Three strictly correlated electrons in a row of three Gaussian dots

On a continuous line, the density ρ is a sum of normalized peaks, with weights 0.5 for exp(−x²), 1.5 for exp(−(x − 3)²) and 1 for exp(−0.5(x − 6)²). Pairs at distance d repel with w = exp(−d/5)/d. V is the least mean repulsion of any plan, a joint distribution of the three positions with density ρ.

Bounds on the repulsion are rounded outwards (lower ones down, upper ones up), but the terms of a sum to the nearest. Gaps come from the printed numbers.

Let N(x) be the mean number to the left of x. For falling, convex w, Seidl's plan is optimal (Colombo, De Pascale and Di Marino): draw t uniformly from (0, 1), and put the electrons where N(x) = t, t + 1 and t + 2. It keeps the count in every interval as steady as whole numbers allow. Here the electrons' territories meet at x = 2.69 and 4.32.

To bound its energy, cut t into K equal slices. Since w is convex, a pair's mean repulsion in a slice is at least w at its mean distance (Jensen), and at most the chord of w there, drawn across all distances that the positions' ranges allow (w at the least, if they are unbounded). For K = 5, with the chords from unrounded positions:
t | ranges of the positions | mean positions | repulsion ≥ | ≤
0 to 0.2 | −∞ to −0.18, 2.69 to 2.94, 4.32 to 5.16 | −0.68, 2.82, 4.76 | 0.1419 + 0.0619 + 0.3497 ≥ 0.553 | 0.681
0.2 to 0.4 | −0.18 to 0.59, 2.94 to 3.18, 5.16 to 5.75 | 0.188, 3.057, 5.470 | 0.19637 + 0.06583 + 0.25577 ≥ 0.517 | 0.545
0.4 to 0.6 | 0.59 to 1.94, 3.18 to 3.43, 5.75 to 6.25 | 1.31, 3.30, 6.00 | 0.3375 + 0.0835 + 0.2158 ≥ 0.636 | 0.744
0.6 to 0.8 | 1.94 to 2.40, 3.43 to 3.76, 6.25 to 6.84 | 2.2023, 3.5866, 6.5319 | 0.5477 + 0.0972 + 0.1884 ≥ 0.833 | 0.904
0.8 to 1 | 2.40 to 2.69, 3.76 to 4.32, 6.84 to ∞ | 2.556, 4.004, 7.400 | 0.5170 + 0.0784 + 0.1493 ≥ 0.744 | 0.923

Averaging over the slices, with the last upper bound standing for V in gap/V:
K | V ≥ | V ≤ | gap/V | time
1 | 0.579 | no bound | – | 0.01 s
2 | 0.649 | 1.390 | 112% | 0.01 s
5 | 0.6566 | 0.7594 | 15% | 0.03 s
20 | 0.6630 | 0.6711 | 1.2% | 0.09 s
100 | 0.66353 | 0.66412 | 0.089% | 0.4 s
500 | 0.663565 | 0.663627 | 0.0093% | 2 s

The dual certificate is the Kantorovich potential u, whose slope at x is the leftward force from the other electrons when one is at x. With u(−∞) = 0, uncertified and from unrounded positions:
x | ρ | N(x) | the others | u′ | u
−1 | 0.10 | 0.039 | 2.7, 4.5 | 0.082 | 0.193
0 | 0.28 | 0.250 | 3.0, 5.3 | 0.123 | 0.295
1 | 0.12 | 0.464 | 3.3, 5.9 | 0.213 | 0.454
2 | 0.32 | 0.617 | 3.5, 6.3 | 0.497 | 0.788
3 | 0.85 | 1.251 | 0.0, 5.3 | 0.071 | 1.207
4 | 0.37 | 1.905 | 2.6, 7.3 | −0.391 | 0.943
5 | 0.26 | 2.155 | −0.4, 2.9 | −0.233 | 0.627
6 | 0.40 | 2.500 | 1.3, 3.3 | −0.158 | 0.442
7 | 0.24 | 2.841 | 2.5, 3.8 | −0.125 | 0.298
8 | 0.054 | 2.977 | 2.7, 4.2 | −0.083 | 0.194

Moving the peaks, with their shapes fixed (K = 200):
centres | V ≥ | V ≤
0, 1.5, 3 | 1.34899 | 1.34943
0, 2.25, 4.5 | 0.91121 | 0.91151
0, 4.5, 9 | 0.43854 | 0.43873
0, 6, 12 | 0.34830 | 0.34857